Sums of squares for the gap of a 5-state chain with a matrix-product ground state

On an infinite chain with the states |0⟩, |1⟩, |2⟩, |3⟩, |4⟩, Ω has amplitudes ⋯A(s₁)A(s₂)⋯, where
A(0) = [[0,0,1], [1,0,0], [0,0,0]]
A(1) = [[0,0,0], [0,0,0], [0,2,0]]
A(2) = [[0,0,0], [0,0,1], [1,0,0]]
A(3) = [[0,2,0], [0,0,1], [0,0,0]]
A(4) = [[1,0,0], [0,1,0], [0,0,1]]
In H = Σhᵢ, each h projects 2 adjacent sites on the kernel of their density matrix in Ω. Bound the bulk gap Δ.

All bounds are rounded outwards (lower ones down, upper ones up). The percentage width comes from the printed bounds, as does the percentage after “at least”, which is rounded down.

The entries of A(s₁)A(s₂) give the 2-site states that occur in Ω:
(1,1): |02⟩ + 2|30⟩ + |44⟩
(1,2): 2|01⟩ + 2|34⟩ + 2|43⟩
(1,3): |04⟩ + 2|32⟩ + 2|33⟩ + |40⟩
(2,1): |04⟩ + |22⟩ + |32⟩ + |40⟩
(2,2): 2|03⟩ + 2|21⟩ + 2|31⟩ + |44⟩
(2,3): |00⟩ + |24⟩ + |34⟩ + |42⟩ + |43⟩
(3,1): 2|10⟩ + |24⟩ + |42⟩
(3,2): 2|14⟩ + 2|23⟩ + 2|41⟩
(3,3): 2|12⟩ + 2|13⟩ + |20⟩ + |44⟩
They span 9 of 25 dimensions. Products of length 2 span all 3×3 matrices and 3 sites have exactly 9 zero-energy states. So on any longer stretch those differ only by their end indices, and Ω is the infinite chain's only one. The range of h, split into the parts P that it does not mix, is the orthogonal complement, spanned by these orthogonal vectors (squared norms in brackets):
P₁: φ₁ = |11⟩ (1)
P₂: φ₂ = |24⟩ − |42⟩ (2); φ₃ = |34⟩ − |43⟩ (2); φ₄ = 2|00⟩ + |10⟩ − |24⟩ − |42⟩ (7); φ₅ = 6|00⟩ + 14|01⟩ − 4|10⟩ + 4|24⟩ − 7|34⟩ + 4|42⟩ − 7|43⟩ (378)
P₃: φ₆ = |03⟩ − |21⟩ (2); φ₇ = |12⟩ − |13⟩ (2); φ₈ = 2|02⟩ − |30⟩ (5); φ₉ = |03⟩ + |21⟩ − 2|31⟩ (6); φ₁₀ = |12⟩ + |13⟩ − 4|20⟩ (18); φ₁₁ = 18|02⟩ + 15|03⟩ + 20|12⟩ + 20|13⟩ + 10|20⟩ + 15|21⟩ + 36|30⟩ + 15|31⟩ − 90|44⟩ (11295)
P₄: φ₁₂ = |04⟩ − |40⟩ (2); φ₁₃ = |22⟩ − |32⟩ + |33⟩ (3); φ₁₄ = |04⟩ − |22⟩ − |32⟩ + |40⟩ (4)
P₅: φ₁₅ = |14⟩ − |23⟩ (2); φ₁₆ = |14⟩ + |23⟩ − 2|41⟩ (6)

The transfer map E(X) = ΣA(s)XA(s)ᵀ is [[1,4,1], [1,1,2], [1,4,1]] on X₁₁,X₂₂,X₃₃ and [[1,2,1], [0,1,1], [0,0,1]] on X₁₂,X₂₃,X₃₁ (likewise transposed). From (x + 2)x(x − 1)⁶(x − 5) = 0 its top eigenvalue is λ = 5, with left eigenvector L = diag(2, 5, 3) and right R = diag(4, 3, 4). The next in modulus is −2, so the correlation length is 1.09.

Upper bound. Superpose, with phases zˣ = e^(ikx), the states in which site x has B in place of A, where B(0) = 2e₁₂ + 2e₂₃, B(1) = 0, B(2) = 2e₂₂, B(3) = 4e₂₂, B(4) = e₁₃ + e₂₁ + e₃₂ in matrix units eᵢⱼ. A term of H feels only the copies with B under it, and each φ with N ≠ 0 contributes:
φ | N = ⟨φ|BA + zAB⟩ | tr(N†LNR)/‖φ‖²
φ₂ | −e₁₁ + (2−z)e₂₂ + (−1+z)e₃₃ | 107/2 − 42 cos k
φ₃ | 2ze₁₁ + (2−3z)e₂₂ − e₃₃ | 239/2 − 90 cos k
φ₄ | 3e₁₁ + (−2+z)e₂₂ + (−1+3z)e₃₃ | 267/7 − (132/7) cos k
φ₅ | (16−14z)e₁₁ + (22−11z)e₂₂ + (−3−12z)e₃₃ | 14527/378 − (4990/189) cos k
φ₆ | 2e₁₃ | 16
φ₇ | −4ze₃₂ | 72
φ₈ | (4−4z)e₁₃ | 256/5 − (256/5) cos k
φ₉ | 2e₁₃ | 16/3
φ₁₀ | −8e₂₁ + 4ze₃₂ | 712/9
φ₁₁ | (−24+54z)e₁₃ + (110−90z)e₂₁ + (−90+170z)e₃₂ | 67.72 − 61.28 cos k
φ₁₂ | (2−z)e₁₂ + (1−z)e₂₃ − e₃₁ | 41 − 32 cos k
φ₁₃ | 4ze₁₂ + 2e₂₃ | 176/3
φ₁₄ | (2−z)e₁₂ + (−3+3z)e₂₃ + e₃₁ | 201/2 − 96 cos k
φ₁₅ | −2e₂₃ + 2ze₃₁ | 64
φ₁₆ | −4e₁₂ + 2e₂₃ + 2ze₃₁ | 112/3
The sum 842.4 − 417.7 cos k, over λ²tr(LR) = 875, is the energy per site: 0.4854 at k = 0. Copies 0,1,2,3 sites apart overlap by 63/25, 339/875, 537/4375, 31/875, and the Fourier sum of all overlaps is the squared norm per site, 1273/350. So Δ ≤ 0.134. The single mode Σₓe^(ikx)(Oₓ − ⟨O⟩)Ω with O = |1⟩⟨1| and k = π gives 0.545. Optimizing B on 1, 2, 3 sites (36, 180, 900 parameters, 5 s) gives Δ ≤ 0.107, 0.0891, 0.0870 at k = 0.

Lower bounds. Let εₘ be the least nonzero level of m consecutive terms with open ends. Terms more than 1 apart commute, so their products are ≥ 0, and ‖h‖ ≤ 1. Squaring the block and adding its translates, as Knabe did, then gives Δ ≥ (mεₘ − 1)/(m − 1), which no length below makes positive. More flexibly, a semidefinite program makes Σᵢⱼhᵢhⱼ/(m − |i − j|) − γΣhᵢ/m + Y⊗1 − 1⊗Y ≥ 0 on the block, where Y acts on the excited states of m − 1 terms, within each class of strings that they connect. Over all translates Y cancels and only distant products are missing, so H² ≥ γH and Δ ≥ γ.
m | largest matrix | εₘ ≥ | unknowns in Y | γ | seconds
2 | 42 | 0.1216 | 41 | fails (≈ −0.57) | 0.05
3 | 209 | 0.0959 | 2264 | 0.0373 | 5

What mattered at m = 3. Each version of that inequality is limited by a worst block state (uncertified), whose products at distance 0, 1, … add up to about the best γ, in units of its energy. With Y = 0 it has 30, 53, 17% of its energy on successive terms, whereas Y forces equal shares.
version | % of its energy in the leading parts of h | products by distance | γ
Y = 0 | P₃: 34, P₄: 32, P₂: 21, P₅: 10, the rest: 3 | 1.000, −1.369, 0.069 | none
no products beyond distance 1 | P₃: 32, P₄: 24, P₂: 17, P₅: 16, the rest: 11 | 1.000, −1.240 | none
full | P₃: 35, P₄: 21, P₂: 18, P₅: 16, the rest: 10 | 1.0000, −1.0480, 0.0853 | 0.0373
The best trial state puts 4, 18, 40, 21, 17% of its energy in P₁, P₂, P₃, P₄, P₅.

So 0.0373 ≤ Δ ≤ 0.0870, a width of 57% of the upper bound. The level ε₃ exceeds Δ by at least 10%. A ring of 6 sites has gap 0.0800 (uncertified).